Spin-3/2 Ising model on the diamond lattice, with J₁, J₂, J₃ and D

The infinite diamond lattice has sites (0,0,0), (1,1,1), repeated with periods (2,2,0), (2,0,2) and (0,2,2), with metric R² = x² + y² + z². Each site has a doubled spin S = ±1 or ±3, and H = Σ J SᵢSⱼ + Σ D Sᵢ², counting each pair once, with couplings labelled by symmetry class.

class | R² | example | pairs per site
1 | 3 | (0,0,0) to (1,1,1) | 2
2 | 8 | (0,0,0) to (2,2,0) | 6
3 | 11 | (0,0,0) to (−3,1,1) | 6

Bound the ground-state energy per site, E₀, for (J₁, J₂, J₃, D) = (−4, 2, 1, 10), (8, 2, 1, 15), (5, 3, 1, 11) and (4, 4, −4, 13).

With spatial averages Q = ⟨S²⟩ and C = ⟨SᵢSⱼ⟩, the energy per site is E = 2J₁C₁ + 6J₂C₂ + 6J₃C₃ + DQ. An inequality that holds in every state of a small cluster can be averaged over all the cluster's symmetry images. That makes it a linear constraint on these moments in any configuration, periodic or not. Below, a, b, c, … are the values on a cluster's sites, in order, and brackets give the classes of their pairs. Each step adds a constraint that the last optimum violates, and minimizes E again. The steps were picked from a wider search, with the final certificate known.

For (−4, 2, 1, 10), E = 10Q − 8C₁ + 12C₂ + 6C₃. Term by term, E ≥ −224 at the moments (Q, C₁, C₂, C₃) = (1, 9, −9, −9).
On the pair a (0,0,0), b (2,2,0) [in class 2], ⟨(a+b)²⟩ = 2Q + 2C₂, so L₁ = Q + C₂ ≥ 0. It was −8 at the last optimum; now linear programming gives E ≥ −144 at (9, 9, −9, −9).
On the triangle a (0,0,0), b (2,2,0), c (1,1,1) [ac, bc in class 1; ab in 2], ⟨(a+b−c)²⟩ = 3Q − 4C₁ + 2C₂ ≥ 1, as the sum is odd, so L₂ = −1 + 3Q − 4C₁ + 2C₂ ≥ 0. It was −28; now E ≥ −88 at (9, 2, −9, −9).
On (0,0,0), (2,2,0), (3,−1,1) [ab in 2; ac, bc in 3], (a+b+c)² ≥ 1 gives L₃ = −1 + 3Q + 2C₂ + 4C₃ ≥ 0. It was −28; now E ≥ −46 at (9, 2, −9, −2).
On (2,−2,0), (0,0,0), (2,0,2) [all pairs in class 2], (a+b+c)² ≥ 1 gives L₄ = −1 + 3Q + 6C₂ ≥ 0. It was −28; now E ≥ −68/3 at (9, 13/3, −13/3, −13/3).
On the sites of L₂, ab − ac − bc ≥ −9 in all 4³ states, so L₅ = 9 − 2C₁ + C₂ ≥ 0. It was −4; now E ≥ −44/3 at (19/3, 3, −3, −3).
On the centred tetrahedron a (0,0,0), b (2,2,0), c (1,1,1), d (2,0,2), e (0,2,2) [ac, bc, cd, ce in 1; ab, ad, ae, bd, be, de in 2], ⟨(a+b−c+d+e)²⟩ = 5Q − 8C₁ + 12C₂ ≥ 1, so L₆ = −1 + 5Q − 8C₁ + 12C₂ ≥ 0. It was −88/3; now E ≥ 3 at (1, 1/2, 0, −1/2).
The certificate is E − 3 = (3/4)L₂ + (3/2)L₃ + (5/8)L₆ + (1/8)(−1 + Q), in which no term is negative. From above, a search of periodic cells suggests S = −1 where x + y − z ≡ 0, 1 mod 8; otherwise S = +1 (4-site cell). Per cell SᵢSⱼ sums to 4 over 8, 0 over 24 and −12 over 24 pairs, which matches the optimum, so E₀ = 3.
Relative to the ordering energy (a uniformly random configuration’s energy minus this one’s), 50 − 3 = 47, the gap went 483%, 313%, 194%, 104%, 55%, 38%, 0, and dropping one constraint reopens it to 26% (L₂), 109% (L₃) or 38% (L₆). For general couplings the multipliers are (3J₃ − 3J₁ − 6J₂)/4 on L₂, 3J₃/2 on L₃, (J₁ + 6J₂ − 3J₃)/8 on L₆ and (13J₁ + 6J₂ − 39J₃ + 8D)/8 on (−1 + Q). Varying J₃ alone, the proof holds for 0 ≤ J₃ ≤ 40/39. Below 0 the structure is beaten by S = −1 where y ≡ 0, 1 mod 4; otherwise S = +1 (4-site cell), with moments (1, 0, −1/3, 0).

For (8, 2, 1, 15), E = 15Q + 16C₁ + 12C₂ + 6C₃. With L₁ to L₆, E ≥ −135 at (1, −9, −1/3, −1/3).
On (0,0,0), (1,1,1) [in class 1], ⟨(a+b)²⟩ = 2Q + 2C₁, so L₇ = Q + C₁ ≥ 0. It was −8; now E ≥ −87 at (9, −9, −13/3, −13/3).
On the sites of L₂, (a+b+c)² ≥ 1 gives L₈ = −1 + 3Q + 4C₁ + 2C₂ ≥ 0. It was −56/3; now E ≥ −37/3 at (9, −13/3, −13/3, −13/3).
On the sites of L₃, ab + ac + bc ≥ −9 in all 4³ states, so L₉ = 9 + C₂ + 2C₃ ≥ 0. It was −4; now E ≥ −7 at (19/3, −3, −3, −3).
On a (3,1,−1), b (2,−2,0), c (0,0,0), d (1,1,1), e (2,0,2) [cd, de in 1; ad, bc, be, ce in 2; ab, ac, ae, bd in 3], ⟨(a+b+c+d+e)²⟩ = 5Q + 4C₁ + 8C₂ + 8C₃ ≥ 1, so L₁₀ = −1 + 5Q + 4C₁ + 8C₂ + 8C₃ ≥ 0. It was −88/3; now E ≥ 5 at (1, −1, 1, −1).
The certificate is E − 5 = L₇ + 3L₈ + (3/4)L₁₀ + (5/4)(−1 + Q). Take S = −1 where x ≡ 1 mod 2; otherwise S = +1 (2-site cell). Per cell SᵢSⱼ sums to −4 over 4, 12 over 12 and −12 over 12 pairs, which matches the optimum, so E₀ = 5.
Relative to the ordering energy, 75 − 5 = 70, the gap went 200%, 131%, 25%, 17%, 0, and dropping one constraint reopens it to 66% (L₈) or 17% (L₁₀). Dropping just L₇ costs nothing. As C₁ = −1 + L₇ − (−1 + Q), any configuration within ε of E₀ has −1 − (4/5)ε ≤ C₁ ≤ −1 + ε.

For (5, 3, 1, 11), E = 11Q + 10C₁ + 18C₂ + 6C₃. With L₁ to L₁₀, E ≥ −49/3 at (9, −13/3, −13/3, 1).
On the sites of L₂, ab + ac + bc ≥ −9 in all 4³ states, so L₁₁ = 9 + 2C₁ + C₂ ≥ 0. It was −4; now E ≥ −31/3 at (19/3, −3, −3, 2/3).
On the sites of L₆, ⟨(a+b+c+d+e)²⟩ = 5Q + 8C₁ + 12C₂ ≥ 1, so L₁₂ = −1 + 5Q + 8C₁ + 12C₂ ≥ 0. It was −88/3; now E ≥ 4 at (1, 0, −1/3, −1/6).
On a (1,−1,−1), b (3,1,−1), c (0,0,0), d (2,2,0), e (3,−1,1), f (1,1,1), g (2,0,2) [ac, bd, cf, df, eg, fg in 1; ab, ae, af, be, bf, cd, cg, dg, ef in 2; ad, ag, bc, bg, ce, de in 3], ⟨(a+b+c+d+e+f+g)²⟩ = 7Q + 12C₁ + 18C₂ + 12C₃ ≥ 1, so L₁₃ = −1 + 7Q + 12C₁ + 18C₂ + 12C₃ ≥ 0. It was −2; now E ≥ 5 at (1, 0, −1/3, 0).
The certificate is E − 5 = (1/2)L₄ + (1/2)L₁₂ + (1/2)L₁₃ + (7/2)(−1 + Q). Take S = −1 where y ≡ 0, 1 mod 4; otherwise S = +1 (4-site cell). Per cell SᵢSⱼ sums to 0 over 8, −8 over 24 and 0 over 24 pairs, which matches the optimum, so E₀ = 5.
Relative to the ordering energy, 55 − 5 = 50, the gap went 43%, 31%, 2.0%, 0, and dropping one constraint reopens it to 2.7% (L₁₂) or 2.0% (L₁₃). Dropping just L₄ costs nothing. For general couplings the multipliers are (2J₂ − J₁)/2 on L₄, (J₁ − 3J₃)/4 on L₁₂, J₃/2 on L₁₃ and (J₁ − 12J₂ + J₃ + 4D)/4 on (−1 + Q). Varying J₃ alone, the proof holds for 0 ≤ J₃ ≤ 5/3.

For (4, 4, −4, 13), E = 13Q + 8C₁ + 24C₂ − 24C₃. With L₁ to L₁₃, E ≥ −211 at (1, 0, −1/3, 9).
On (0,0,0), (−3,1,1) [in class 3], ⟨(a−b)²⟩ = 2Q − 2C₃, so L₁₄ = Q − C₃ ≥ 0. It was −8; now E ≥ −187 at (9, 0, −11/3, 9).
On the centred tetrahedron a (0,0,0), b (2,2,0), c (1,1,1), d (2,0,2), e (0,2,2), add these lines, whose means follow the arrows:
  ac + bc + cd + ce → 4C₁
  ab + ad + ae + bd + be + de → 6C₂
Over 4⁵ states the least sum is −18, so L₁₅ = 9 + 2C₁ + 3C₂ ≥ 0. It was −2; now E ≥ −175 at (9, 1/2, −10/3, 9).
On a (2,0,−2), b (2,−2,0), c (4,0,0), d (1,1,1), e (0,2,2) [de in 1; ab, ac, bc in 2; ad, bd, cd in 3; ae, be, ce in a further class 6, with R² = 24], ⟨(a+b+c−2d−e)²⟩ = 8Q + 4C₁ + 6C₂ − 12C₃ − 6C₆, so 4Q + 2C₁ + 3C₂ − 6C₃ − 3C₆ ≥ 0. On a (2,0,−2), b (1,−1,−1), c (4,0,0), d (2,2,0), e (3,−1,1), f (1,1,1), g (0,−2,2) [ab, ce, df in 1; ac, ad, be, bf, cd, ef in 2; ae, af, bc, bd, bg, cf, de, eg, fg in 3; ag, cg, dg in 6], ⟨(2b+2e+2f−a−c−d−3g)²⟩ = 24Q − 12C₁ + 30C₂ − 60C₃ + 18C₆, so 4Q − 2C₁ + 5C₂ − 10C₃ + 3C₆ ≥ 0. Adding these two cancels C₆ and leaves 8Q + 8C₂ − 16C₃ ≥ 0, or L₁₆ = Q + C₂ − 2C₃ ≥ 0. It was −37/3; now E ≥ −143/5 at (37/5, −9/2, 0, 37/10).
On the sites of L₁₅, add:
  9c² + 3(a² + b² + d² + e²) → 21Q
  12(ac + bc + cd + ce) → 48C₁
  8(ab + ad + ae + bd + be + de) → 48C₂
Over 4⁵ states the least sum is −27, so L₁₇ = 9 + 7Q + 16C₁ + 16C₂ ≥ 0. It was −56/5, but (37/5, −12/5, −7/5, 3) still reaches −143/5.
On a (2,0,−2), b (2,−2,0), c (4,0,0), d (1,1,1), e (0,2,2) [de in 1; ab, ac, bc in 2; ad, bd, cd in 3; ae, be, ce in 6], ⟨(a+b+c−2d−e)²⟩ = 8Q + 4C₁ + 6C₂ − 12C₃ − 6C₆, so 4Q + 2C₁ + 3C₂ − 6C₃ − 3C₆ ≥ 0. On a (2,0,−2), b (1,−1,−1), c (4,0,0), d (2,2,0), e (3,−1,1), f (1,1,1), g (0,−2,2) [ab, ce, df in 1; ac, ad, be, bf, cd, ef in 2; ae, af, bc, bd, bg, cf, de, eg, fg in 3; ag, cg, dg in 6], ⟨(2b+2e+2f−a−c−d−2g)²⟩ = 19Q − 12C₁ + 30C₂ − 48C₃ + 12C₆ ≥ 1, so −1 + 19Q − 12C₁ + 30C₂ − 48C₃ + 12C₆ ≥ 0. Adding these two with weights 4 and 1 cancels C₆ and leaves L₁₈ = −1 + 35Q − 4C₁ + 42C₂ − 72C₃ ≥ 0. It was −36/5; now E ≥ −529/19 at (155/19, −129/38, −14/19, 141/38).
The certificate is E + 529/19 = (56/19)L₁₅ + (156/19)L₁₆ + (3/19)L₁₇ + (2/19)L₁₈. Take S = −3 where x + y − z ≡ 0, 5 mod 8; otherwise S = +3 (4-site cell). Per cell SᵢSⱼ sums to −36 over 8, 0 over 24 and 108 over 24 pairs, and the moments are (9, −9/2, 0, 9/2), so −529/19 ≤ E₀ ≤ −27. The gap, (2/19)·8 = 16/19, comes from L₁₈ = 8. The search did not close it.
Relative to the ordering energy, 65 + 27 = 92, the gap went 200%, 174%, 161%, 1.7%, 1.7%, 0.92%, and dropping one constraint widens it to 4.3% (L₁₅), 2.9% (L₁₆), 1.7% (L₁₇) or 1.7% (L₁₈). The simpler choice of S = −1 where x ≡ 1 mod 2; otherwise S = +1 (2-site cell) has moments (1, −1, 1, −1), so the certificate's nonzero terms are L₁₅ = 10, L₁₆ = 4, L₁₇ = 16 and L₁₈ = 152, and it lies (56/19)·10 + (156/19)·4 + (3/19)·16 + (2/19)·152 = 1536/19 above the lower bound.

The searches whose results were kept took 0.7 s.